Where are the electrons of Rn⁹⁺?

The radon ion Rn⁹⁺ has 77 electrons and a fixed nucleus, with H = Σᵢ(−½∇ᵢ² − 86/rᵢ) + W (continuum, nonrelativistic, atomic units), where W sums 1/rᵢⱼ over 2926 pairs. Let n count the electrons within R of the nucleus. Bound ⟨n⟩ in an exact ground state, of energy E, for R = 0.023, 0.08, 0.22, 0.64 and 1.5 bohr.

Bounds are rounded outwards (lower ones down, upper ones up). The gap and percentages come from the printed numbers.

The Hartree–Fock determinant [Xe] 4f¹⁴ 5d⁹ ²D gives E ≤ −21847. So for any number t, a lower bound L on H + tn gives, in the ground state, t⟨n⟩ ≥ L − E ≥ L + 21847. Smearing the 77 electrons to Gaussians of width s lowers their repulsion, and their difference from a screening charge (charges q shaped like exp(−r²/a²)) has a positive Coulomb energy. Dropping that square gives Onsager's inequality W ≥ Σᵢu(rᵢ) − D, with u(r) = maxₛ[Σq erf(r/√(a² + s²))/r − 1/(√(2π)s)] and D = ΣΣqq′/√(π(a² + a′²)). That leaves independent electrons, whose lowest levels we add up. At t = 0, (q, a) = (3.5, 0.024), (14.3, 0.087), (33.6, 0.27), (25.2, 0.71) gives D ≤ 8159.15 (the unrounded sum of self-energies near 204, 938, 1668, 357 and cross terms near 626, 490, 140, 1911, 568, 1258). At a few radii, with one term for each Gaussian and the smeared electron's self-energy last, adding the terms as rounded:

r | best s | u(r) | screened charge 86 − ru
0.01 | 0.013 | 138 + 183 + 140 + 40 − 31 = 470 | 81.3
0.03 | 0.017 | 99 + 175 + 140 + 40 − 23 = 431 | 73.1
0.1 | 0.036 | 35.0 + 124.0 + 133.2 + 39.7 − 11.1 = 320.8 | 53.9
0.3 | 0.086 | 11.7 + 47.6 + 97.0 + 37.5 − 4.6 = 189.2 | 29.2
1 | 0.31 | 3.50 + 14.30 + 33.58 + 23.49 − 1.29 = 73.58 | 12.4
3 | 1.2 | 1.17 + 4.76 + 11.19 + 8.38 − 0.33 = 25.17 | 10.5

Lower bounds on the filled levels of −½∇² − 86/r + u are 1s² −3242.19, 2s² −562.43, 2p⁶ −544.76, 3s² −143.12, 3p⁶ −134.21, 3d¹⁰ −117.09, 4s² −38.37, 4p⁶ −34.27, 4d¹⁰ −26.53, 4f¹⁴ −15.88, 5s² −11.58, 5p⁶ −10.03, 5d⁹ −7.32, so E ≥ −14059.40 − 8159.15 ≥ −22219. That gap, 372 or 1.7% of the upper bound's size, gets divided by t, so t can't be small, while a large t distorts the atom.

The term tn is a barrier of radius R for t > 0, which bounds the count from below, and a well for t < 0, which bounds it from above. The screening is refitted each time. The table has the best t tried from a round series, and, if that gives information, a smaller and a larger one.

R | t | L | count
0.023 | 700 | −20902 | ≥ 1.3
0.023 | 1500 | −19550 | ≥ 1.5
0.023 | 3000 | −17532 | ≥ 1.4
0.023 | −700 | −23667 | ≤ 2.6
0.023 | −1500 | −25509 | ≤ 2.5
0.023 | −3000 | −29727 | ≤ 2.7
0.08 | 150 | −20785 | ≥ 7.0
0.08 | 300 | −19492 | ≥ 7.8
0.08 | 700 | −16933 | ≥ 7.0
0.08 | −150 | −23806 | ≤ 13.1
0.08 | −300 | −25577 | ≤ 12.5
0.08 | −700 | −31343 | ≤ 13.6
0.22 | 50 | −20840 | ≥ 20.1
0.22 | 100 | −19576 | ≥ 22.7
0.22 | 200 | −17607 | ≥ 21.2
0.22 | −50 | −23736 | ≤ 37.8
0.22 | −100 | −25449 | ≤ 36.1
0.22 | −200 | −29461 | ≤ 38.1
0.64 | 20 | −21061 | ≥ 39.3
0.64 | 50 | −19638 | ≥ 44.1
0.64 | 100 | −18004 | ≥ 38.4
0.64 | −30 | −24153 | ≤ 76.9
0.64 | −70 | −27049 | ≤ 74.4
0.64 | −150 | −33113 | ≤ 75.2
1.5 | 15 | −21174 | ≥ 44.8
1.5 | 30 | −20280 | ≥ 52.2
1.5 | 70 | −18371 | ≥ 49.6
1.5 | −700 | −76110 | ≤ 77.6 (no information)

For the barrier of height 50 and radius 0.64, (q, a) = (2.5, 0.02), (9.4, 0.065), (20.1, 0.17), (44.6, 0.85) gives D ≤ 6311.08 and, per electron, the lower bounds 1s² −3231.84, 2s² −553.75, 2p⁶ −536.06, 3s² −131.10, 3p⁶ −122.63, 3d¹⁰ −106.65, 4s² −18.36, 4p⁶ −15.57, 5s² −11.91, 4d¹⁰ −11.48, 5p⁶ −9.65, 4f¹⁴ −7.24, 5d⁷ −5.12, 6s² −5.12, so H + tn ≥ −13326.12 − 6311.08 ≥ −19638. Hence ⟨n⟩ ≥ (−19638 + 21847)/50 ≥ 44.1. Keeping the screening of t = 0 would give only 33.9.

For the well of depth 70 and radius 0.64, (q, a) = (1.5, 0.016), (5.2, 0.044), (14.5, 0.11), (55.6, 0.35) gives D ≤ 9387.33 and, per electron, the lower bounds 1s² −3286.30, 2s² −610.14, 2p⁶ −592.06, 3s² −192.91, 3p⁶ −183.86, 3d¹⁰ −166.52, 4s² −91.97, 4p⁶ −87.73, 4d¹⁰ −79.67, 4f¹⁴ −68.37, 5s² −44.53, 5p⁶ −42.41, 5g⁹ −39.34, so H + tn ≥ −17661.20 − 9387.33 ≥ −27049. Hence ⟨n⟩ ≤ (−27049 + 21847)/(−70) ≤ 74.4. Keeping the screening of t = 0 would give only 75.6.

Taking the best rows, and that the count lies between 0 and 77:

R | subshells with ⟨r⟩ < R | determinant's count | certified count | enclosed charge 86 − ⟨n⟩
0.023 | 1s | 2.0 | 1.5 to 2.5 | 83.5 to 84.5
0.08 | 1s 2s 2p | 9.9 | 7.8 to 12.5 | 73.5 to 78.2
0.22 | 1s 2s 2p 3s 3p 3d | 28.4 | 22.7 to 36.1 | 49.9 to 63.3
0.64 | 1s 2s 2p 3s 3p 3d 4s 4p 4d 4f | 59.9 | 44.1 to 74.4 | 11.6 to 41.9
1.5 | 1s 2s 2p 3s 3p 3d 4s 4p 4d 4f 5s 5p 5d | 76.0 | 52.2 to 77.0 | 9.0 to 33.8

The intervals span 50%, 47%, 47%, 51% and 33% of the determinant's counts. On average at most 24.8 electrons lie beyond 1.5 bohr.